Bounds on the width of the lowest band of a planar rotor in the potential 4 cos φ + 15 cos 6φ

A planar rotor has H = (n − g)² + V in units of its rotational constant, with V = 4 cos φ + 15 cos 6φ and n = −i d/dφ on functions of period 2π. A flux of g quanta threads its ring. Bound the width of the lowest band, Δ, which is the ground energy at g = ½ minus that at g = 0.

Bounds, including derived ones, are rounded outwards (lower ones down, upper ones up). The relative width of Δ's interval comes from the printed numbers.

Gauging g away makes ψ periodic at g = 0 and antiperiodic at g = ½. Let E₀ be the lowest periodic level, and E₊ and E₋ the lowest even and odd antiperiodic ones, so that Δ = min(E₊, E₋) − E₀. In z = cos φ, V = 480z⁶ − 720z⁴ + 270z² + 4z − 15. Each of these states has the sign of a known function G, so μₜ = ∫zᵗ Gψ dφ are moments of a positive measure (Handy and Bessis). Write (H − E)Gh = GR, with primes for d/dz. Then ∫GRψ = 0 for h = zᵗ is their recursion, and their Hankel minors are nonnegative.
For E₀, with G = 1 and μ₀ = 1:
  R = (z² − 1)h″ + zh′ + (480z⁶ − 720z⁴ + 270z² + 4z − 15 − E)h
  480μₜ₊₆ − 720μₜ₊₄ + 270μₜ₊₂ + 4μₜ₊₁ + [(t² − 15) − E]μₜ − t(t − 1)μₜ₋₂ = 0
  μ₆ = (15 + E − 4μ₁ − 270μ₂ + 720μ₄)/480
  μ₇ = (14μ₁ + Eμ₁ − 4μ₂ − 270μ₃ + 720μ₅)/480
  μ₈ = (49 + 3E − 12μ₁ − 788μ₂ + 2Eμ₂ − 8μ₃ + 1620μ₄)/960
  μ₄μ₆ − μ₅² = (15μ₄ + Eμ₄ − 4μ₁μ₄ − 270μ₂μ₄ + 720μ₄² − 480μ₅²)/480 ≥ 0
For E₊, with G = cos(φ/2) and μ₀ = 1:
  R = (z² − 1)h″ + (2z − 1)h′ + (480z⁶ − 720z⁴ + 270z² + 4z − 14.75 − E)h
  480μₜ₊₆ − 720μₜ₊₄ + 270μₜ₊₂ + 4μₜ₊₁ + [0.25(4t² + 4t − 59) − E]μₜ − tμₜ₋₁ − t(t − 1)μₜ₋₂ = 0
  μ₆ = (59 + 4E − 16μ₁ − 1080μ₂ + 2880μ₄)/1920
  μ₇ = (4 + 51μ₁ + 4Eμ₁ − 16μ₂ − 1080μ₃ + 2880μ₅)/1920
  μ₈ = (193 + 12E − 32μ₁ − 3170μ₂ + 8Eμ₂ − 32μ₃ + 6480μ₄)/3840
  μ₄μ₆ − μ₅² = (59μ₄ + 4Eμ₄ − 16μ₁μ₄ − 1080μ₂μ₄ + 2880μ₄² − 1920μ₅²)/1920 ≥ 0
For E₋, with G = sin(φ/2) and μ₀ = 1:
  R = (z² − 1)h″ + (2z + 1)h′ + (480z⁶ − 720z⁴ + 270z² + 4z − 14.75 − E)h
  480μₜ₊₆ − 720μₜ₊₄ + 270μₜ₊₂ + 4μₜ₊₁ + [0.25(4t² + 4t − 59) − E]μₜ + tμₜ₋₁ − t(t − 1)μₜ₋₂ = 0
  μ₆ = (59 + 4E − 16μ₁ − 1080μ₂ + 2880μ₄)/1920
  μ₇ = (−4 + 51μ₁ + 4Eμ₁ − 16μ₂ − 1080μ₃ + 2880μ₅)/1920
  μ₈ = (193 + 12E − 64μ₁ − 3170μ₂ + 8Eμ₂ − 32μ₃ + 6480μ₄)/3840
  μ₄μ₆ − μ₅² = (59μ₄ + 4Eμ₄ − 16μ₁μ₄ − 1080μ₂μ₄ + 2880μ₄² − 1920μ₅²)/1920 ≥ 0

An h with R > 0 contradicts this, and so excludes E. The table has the best bounds found as more moments are used, each with an exactly checked h. Diagonalization guides the search for E.

moments up to | E₀ | E₊ | E₋ | Δ | seconds
z⁶ | [−18.5, 19.1] | [−18.3, 19.4] | [−18.3, 19.4] | ≤ 37.9 | 0.1
z⁸ | [−17.7, 13.1] | [−15.3, 15.1] | [−17.8, 12.6] | ≤ 30.3 | 0.1
z¹⁰ | [−16.9, 12.4] | [−12.1, 14.7] | [−15.0, 12.2] | ≤ 29.1 | 0.2
z¹² | [−8.7, 2.9] | [−8.6, 3.3] | [−8.6, 1.7] | ≤ 10.4 | 0.2
z¹⁶ | [−7.9, −3.0] | [−5.5, −2.9] | [−7.5, −3.8] | ≤ 4.1 | 0.3
z²⁰ | [−5.92, −5.58] | [−4.29, −3.76] | [−5.92, −5.58] | ≤ 0.34 | 0.3
z²⁴ | [−5.767, −5.734] | [−4.058, −3.996] | [−5.759, −5.742] | ≤ 0.025 | 0.5
z²⁸ | [−5.7535, −5.7482] | [−4.0318, −4.0299] | [−5.7526, −5.7489] | ≤ 0.0046 | 0.7
z³² | [−5.75091, −5.75079] | [−4.03089, −4.03067] | [−5.75082, −5.75070] | ≤ 0.00021 | 1
z⁴⁰ | [−5.75084603, −5.75084546] | [−4.03077541, −4.03077523] | [−5.75076233, −5.75076196] | [0.00008313, 0.00008407] | 2

The last interval for Δ has a width of 0.011 times its midpoint. At g = ½ the ground state is odd about φ = 0 in this gauge, and the first excitation energy lies in [1.71998655, 1.71998710].

The same method gives Δ as the moment of inertia is scaled, with V and the unit of energy kept. The factors 2 and 3 were not tried, as diagonalization gives too small a Δ there.

factor | Δ
0.5 | [0.007728, 0.007744]
1 | [0.00008313, 0.00008407]